Delsarte–Yudin bounds for 80 particles on the sphere S² with the soft-core repulsion 1/(1 + (r/0.8)³)

N = 80 classical particles lie on the unit sphere in ℝ³, and r is the chord between two. The energy E sums 1/(1 + (r/0.8)³) over all 3160 pairs, and E₀ is its minimum. Particles may coincide.

Bounds are rounded outwards (lower ones down, upper ones up). Gaps and the slack on the trial come from the printed bounds.

Write 1/(1 + (r/0.8)³) as f(t), with t = x·y = 1 − r²/2. The zonal polynomials of S² are P₁ = t, P₂ = (3t² − 1)/2, P₃ = (5t³ − 3t)/2, P₄ = (35t⁴ − 30t² + 3)/8, P₅ = (63t⁵ − 70t³ + 15t)/8, … By the addition theorem, each structure factor S_k = 1 + (1/40) Σ_pairs P_k(t) is a sum of squares. For h = Σ c_k P_k,
E = 3200 c₀ − 40 h(1) + Σ_pairs (f − h) + 40 Σ_(k≥1) c_k S_k,
so E₀ ≥ 3200 c₀ − 40 h(1) if h ≤ f and c₁, c₂, … ≥ 0. Numerically f = 0.261 + 0.362 P₁ + 0.252 P₂ + 0.127 P₃ + 0.0448 P₄ + 0.00372 P₅ − 0.0111 P₆ − 0.0129 P₇ − 0.0102 P₈ + … The negative P₆ term rules out h = f.

Linear programs find h, and interval arithmetic proves h ≤ f. The dual optimum (uncertified) gives a particle w partners at each contact point t, and its first negative S_k shows the least degree worth trying next.
degree | t (w) with w ≥ 0.01 | f(t) | lower bound | next S_k ≤ −0.002 (k ≤ 30) | seconds
1 | −0.013 (79) | 0.151 | 476 | S₂ = −38 | 0.04
2 | −1 (19.7), 0.316 (59.3) | 0.06, 0.242 | 622 | S₃ = −42 | 0.03
3 | −0.583 (39.5), 0.557 (39.5) | 0.083, 0.38 | 732.6 | S₄ = −29 | 0.04
4 | −1 (8.1), −0.349 (37.7), 0.573 (30.1), 1 (3.1) | 0.06, 0.104, 0.393, 1 | 771.98 | S₅ = −19 | 0.06
5 | −0.932 (9.8), −0.385 (32), 0.471 (31.9), 1 (5.4) | 0.063, 0.1, 0.32, 1 | 775.85 | S₈ = −10 | 0.03
8 | −1 (5.5), −0.739 (6.3), −0.379 (29.5), 0.466 (32.1), 1 (5.5) | 0.06, 0.073, 0.101, 0.317, 1 | 775.92 | S₉ = −5.6 | 0.06
11 | −0.993 (6.8), −0.469 (27.3), −0.298 (6.4), 0.454 (32.8), 1 (5.6) | 0.06, 0.092, 0.109, 0.31, 1 | 775.96 | S₁₄ = −0.67 | 0.05
15 | −1 (4.3), −0.98 (2.5), −0.465 (28.4), −0.286 (5.4), 0.454 (32.8), 1 (5.6) | 0.06, 0.061, 0.093, 0.11, 0.31, 1 | 775.97 | – | 0.05

The best of 300 descents puts the particles on 14 sites, to within r = 0.02: 2 sites holding 7, 6 sites holding 6 and 6 sites holding 5. Between sites t runs from −0.998 to 0.645. Its S_k start 0.0014, 0.0015, 0.0030, 0.047, 0.16, 17, 15, 0.82. Its verified energy gives 775.97 ≤ E₀ ≤ 777.37. Random positions average 824.51, so the correlation energy (the amount that the upper bound saves) is 47.14. Relative to the correlation energy, the gap is 639% at degree 1, 330% at 2, 95% at 3, 11% at 4, 3.2% at 5, 3.1% at 8, 3.0% at 11 and 3.0% at 15.

A short certificate is exactly
h = 0.25491 + 0.3479 P₁ + 0.2355 P₂ + 0.1146 P₃ + 0.0395 P₄ + 0.0075 P₅,
with h ≤ f proved on 22 subintervals. It has h(1) = 0.99991 against f(1) = 1, so E₀ ≥ 775.71. Its slack on the trial is 1.66. From unrounded values, the S_k supply 10.3% of that, including S₄ (4.5%) and S₅ (2.9%). The table shares out the rest, assigning the trial's pairs to the nearest local minimum of f − h.
t | P₁, P₂, P₃, P₄, P₅ | f | h | pairs | share of slack
−0.914 | −0.914, 0.753, −0.538, 0.296, −0.056 | 0.06399 | 0.06390 | 410 | 3.3%
−0.389 | −0.389, −0.273, 0.436, −0.092, −0.284 | 0.09957 | 0.09951 | 1367 | 22.5%
0.471 | 0.471, −0.167, −0.445, −0.242, 0.151 | 0.31995 | 0.31995 | 1191 | 62.9%
1 | 1, 1, 1, 1, 1 | 1.00000 | 0.99991 | 192 | 1.0%

The same h gives E₀ ≥ 0.127455N² − 0.499955N for every N.
N | lower | trial's sites × occupancy | upper
78 | 736.43 | 1×7 + 6×6 + 7×5 | 738.17
79 | 755.95 | 2×7 + 5×6 + 7×5 | 757.61
80 | 775.71 | 2×7 + 6×6 + 6×5 | 777.37
81 | 795.73 | 1×7 + 9×6 + 4×5 | 797.54
82 | 816.01 | 3×7 + 7×6 + 3×5 + 1×4 | 818.00

Must particles come close? If all pairs have r ≥ r₀, h ≤ f is only needed there, and degree 30 gives E ≥ 776.07 for r₀ = 0.02, E ≥ 776.56 for r₀ = 0.05 and E ≥ 778.33 for r₀ = 0.1. The last exceeds the upper bound, so every ground state has a pair with r < 0.1.